CH₃ torsion in tribromo(methyl)silane: the A–E splitting

The CH₃ group of tribromo(methyl)silane (SMILES C[Si](Br)(Br)Br) turns about its C–Si bond. In cm⁻¹, on 2π-periodic functions,

H = −5.22 d²/dφ² + V, V = 754(1 − cos 3φ)/2 + 4(1 − cos 6φ)/2.

V was fitted to MP2/def2-TZVP energies along a relaxed scan, and F = 5.22 comes from the reduced moment of inertia; the rounded numbers define H.

H mixes the waves exp(imφ) only within a class of m modulo 3. Let E_A and E_E be the lowest levels for m ≡ 0 and m ≡ 1, and bound δ = E_E − E_A. All claims are about this model, not about experiment.

Bounds, including derived ones, are rounded outwards (lower ones down, upper ones up). Widths, ratios and the difference of two Ritz values come from the printed numbers.

With c = cos 3φ, V = 381 − 377c − 4c² ≥ 0. The positive function exp(bc) has local energy Hψ/ψ = V + 46.98(bc − b²(1 − c²)). At b = 1.9 that is 211.4022 − 287.738c + 165.5978c², least at c = 0.869, so by Barta's inequality both levels are at least 86.41.

In plane waves the diagonal is 5.22m² + 379, and m is coupled to m ± 3 by −188.5 and to m ± 6 by −1. For E_E keep the 5 waves m = −5, −2, 1, 4, 7, whose diagonal entries are 509.5, 399.88, 384.22, 462.52, 634.78. The lowest eigenvector of this block is about (0.262, 0.569, 0.646, 0.411, 0.146), and gives E_E ≤ 98.0.

Since V ≥ 0 and E_E ≤ 98, on the omitted waves H − E_E is at least the diagonal matrix 5.22m² − 98, which is 236.08 at m = −8, 424 at m = 10, 533.62 at m = −11 and 784.18 at m = 13, and larger beyond. Eliminating them (a Schur complement) therefore takes at most Σₘ H_am H_mb/(5.22m² − 98) from the block, as a matrix in a and b. The corners lose 188.5²/236.08 + 1²/533.62 = 150.51 at m = −5 and 188.5²/424 + 1²/784.18 = 83.804 at m = 7; the off-diagonal entries beside them lose 0.798 and 0.445, and the diagonal loses 0.00424 at m = −2 and 0.00236 at m = 4. With 79.8 subtracted from its diagonal, the lowered block has the positive pivots 279.2, 191.7, 117.8, 77.79, 4.4. So E_E ≥ 79.8.

Keeping more waves of least |m| in each class gives (fewer than 3 do not bound δ, and are left out):

waves | E_A | E_E | δ | width/final δ | time
3 | [−343, 135] | ≤ 138.2 | no bound | – | 7 ms
5 | [85.5, 96.7] | [79.8, 98.0] | [−17, 13] | 170000 | 20 ms
7 | [91.73, 92.16] | [91.58, 92.32] | [−0.6, 0.6] | 6600 | 30 ms
9 | [91.8862, 91.8958] | [91.883, 91.903] | [−0.013, 0.017] | 170 | 40 ms
11 | [91.88865, 91.88878] | [91.88879, 91.88909] | [0.00001, 0.00044] | 2.4 | 60 ms
13 | [91.88867417, 91.88867507] | [91.8888544, 91.8888570] | [0.0001793, 0.0001829] | 0.020 | 90 ms
15 | [91.8886743030, 91.8886743072] | [91.888854810, 91.888854824] | [0.000180502, 0.000180521] | 0.00011 | 100 ms

With 3 waves the omitted floor, 130.5 at |m| = 5, is not above the rounded upper bound 138.2, so E_E has no Schur bound. Barta's bound misses E_A by 5.5, or 30000 times δ, and the Schur bound overtakes it with 7 waves. The two levels' brackets separate with 11 waves. The difference of two Ritz values is no bound: with 9 waves it is 0.0072. For tribromo(methyl)silane the splitting is 5.4113 to 5.4119 MHz, 3.46×10⁻⁵ of the free rotor's value 5.22 cm⁻¹.

Changing one thing at a time:

change | waves | E_A | δ | lower end/0.000180502
CD₃ (F = 2.62) | 21 | [65.776, 65.777] | [2.069×10⁻⁷, 2.070×10⁻⁷] | 0.00115
CT₃ (F = 1.75) | 25 | [54.000, 54.001] | [1.179×10⁻⁹, 1.180×10⁻⁹] | 6.53×10⁻⁶
cos 6φ term dropped | 15 | [91.066, 91.067] | [0.000186781, 0.000186793] | 1.03
coefficient 754 lowered to 640 | 15 | [84.528, 84.529] | [0.0005596, 0.0005597] | 3.10
coefficient 754 raised to 870 | 17 | [98.830, 98.831] | [6.155×10⁻⁵, 6.156×10⁻⁵] | 0.341

Without the term in cos 6φ H is Mathieu's operator with q = 754/46.98 ≈ 16.0494. The deep-well formula 281.88·√(2/π)·q^(3/4)·exp(−4√q) gives 0.0001980, which is 1.06 times the certified 0.000186781.

Gaps and ratios use the printed bounds unless stated. Intermediate decimals and uncertified values are each rounded from full precision. The final splitting is the row with 15 waves.